Three different atoms in a one-dimensional trap

Atoms A, B and C of masses 1, 2 and 6 move on a continuous line, each in a harmonic trap with ħ = ω = 1. Pairs repel by gδ(x − x′), with g(AB) = 0.5, g(AC) = 2 and g(BC) = 1. E is the third level of even parity of the internal motion, without the centre of mass's ½.

Bounds are rounded outwards (lower ones down, upper ones up). Gaps come from the printed numbers.

In mass-scaled coordinates this is a plane oscillator, where a pair of reduced mass μ makes a δ line of strength γ = g√μ: 0.5√(2/3) = 0.40825 for AB, 2√(6/7) = 1.8516 for AC and 1√(3/2) = 1.2247 for BC. Each ordering fills a wedge of angle φ, with cos²φ = (2/3) × (6/7)/1² = 4/7 (40.89°) for BAC, cos²φ = (2/3) × (3/2)/2² = 1/4 (60.00°) for ABC and cos²φ = (6/7) × (3/2)/6² = 1/28 (79.11°) for ACB. Free levels are 1, 3, 3, 3, 5, 5, 5, 5, …, and hard cores on all three pairs give 3 + 180°/79.11° in ACB, so 3 ≤ E ≤ 5.276.

In the free states with (2, 0), (1, 1) and (0, 2) quanta along and across AB, √π V = 0.40825 × [[1, 0, 0], [0, 0, 0], [0, 0, 1/2]] + 1.8516 × [[41/98, 0.2499, 18/49], [0.2499, 36/49, 0.1000], [18/49, 0.1000, 17/49]] + 1.2247 × [[11/32, 0.0765, 9/32], [0.0765, 9/16, −0.3827], [9/32, −0.3827, 19/32]] ≈ [[1.604, 0.556, 1.025], [0.556, 2.049, −0.284], [1.025, −0.284, 1.574]], with eigenvalues 0.355, 2.178 and 2.695, so first order estimates 3 + 2.178/√π = 4.229.

Weinstein weakens each line by letting it act on only n Hermite modes. With G their free resolvent, each negative eigenvalue of 1/γ + G(ε) is a level lifted above ε. Take ε = 3.25 and the mode exp(−x²/2), which leaves 2.75 for the motion across. On one line G = Γ(−1.125)/2Γ(−0.625) = −1.0215. Between lines √π G = Σⱼ C(2j, j) 4⁻ʲ cos²ʲφ/(2j + 1 − ε):
AB and AC: −1/2.25 − (2/7)/0.25 + (6/49)/1.75 + (20/343)/3.75 + (10/343)/5.75 + …, so the whole series gives G = −0.8425
AB and BC: −1/2.25 − (1/8)/0.25 + (3/128)/1.75 + (5/1024)/3.75 + 0.00107/5.75 + …, so G = −0.5244
AC and BC: −1/2.25 − (1/56)/0.25 + (3/6272)/1.75 + 1.42×10⁻⁵/3.75 + 4.45×10⁻⁷/5.75 + …, so G = −0.2909.
On AB, AC and BC, 1/γ + G = [[2.4495 − 1.0215, −0.8425, −0.5244], [−0.8425, 0.5401 − 1.0215, −0.2909], [−0.5244, −0.2909, 0.8165 − 1.0215]], with eigenvalues −1.06, −0.021 and 1.82. Of four free levels under 3.25, two can stay, so E ≥ 3.25. At 3.3, [[1.626, −0.728, −0.472], [−0.728, −0.283, −0.279], [−0.472, −0.279, −0.007]] lifts one of four, too few.

Rayleigh–Ritz with polynomials in each wedge's polar coordinates gives upper bounds. Gaps are relative to the shift from 3, about 0.844.
n | trial functions | lower | upper | gap | time
1 | 7 | 3.25 | 5.15 | 225% | 0.11 s
2 | 19 | 3.835 | 3.888 | 6.3% | 0.12 s
4 | 61 | 3.84401 | 3.84437 | 0.043% | 0.16 s
8 | 127 | 3.844288 | 3.844359 | 0.0084% | 0.23 s
16 | 271 | 3.844339 | 3.844359 | 0.0024% | 0.46 s
32 | 433 | 3.8443526 | 3.8443590 | 0.00076% | 1.2 s
So 3.8443526 ≤ E ≤ 3.8443590. Eight modes give 3.801 without AB (whose trial ⟨V⟩ is 0.045), 3.391 without AC (whose trial ⟨V⟩ is 0.282) and 3.484 without BC (whose trial ⟨V⟩ is 0.216).

The same methods enclose the other low levels of this symmetry.
level | free | bounds (lower at n = 8) | all cores hard
lowest | 1 | [2.1574, 2.1586] | 1 + 180°/79.11° ≈ 3.275 in ACB
second | 3 | [3.149108, 3.149109] | 1 + 180°/60.00° ≈ 4.000 in ABC
fourth | 3 | [4.0045, 4.0069] | 1 + 180°/40.89° ≈ 5.402 in BAC
fifth | 5 | [5.125019, 5.125022] | 1 + 360°/79.11° ≈ 5.551 in ACB
sixth | 5 | [5.144043, 5.144047] | 3 + 180°/60.00° ≈ 6.000 in ABC

Scaling all couplings:
g(AB), g(AC), g(BC) | lower at n = 16 | upper
0.05, 0.2, 0.1 | 3.1185381 | 3.1185386
0.25, 1, 0.5 | 3.509127 | 3.509141
1, 4, 2 | 4.230759 | 4.230785
5, 20, 10 | 4.972853 | 4.972864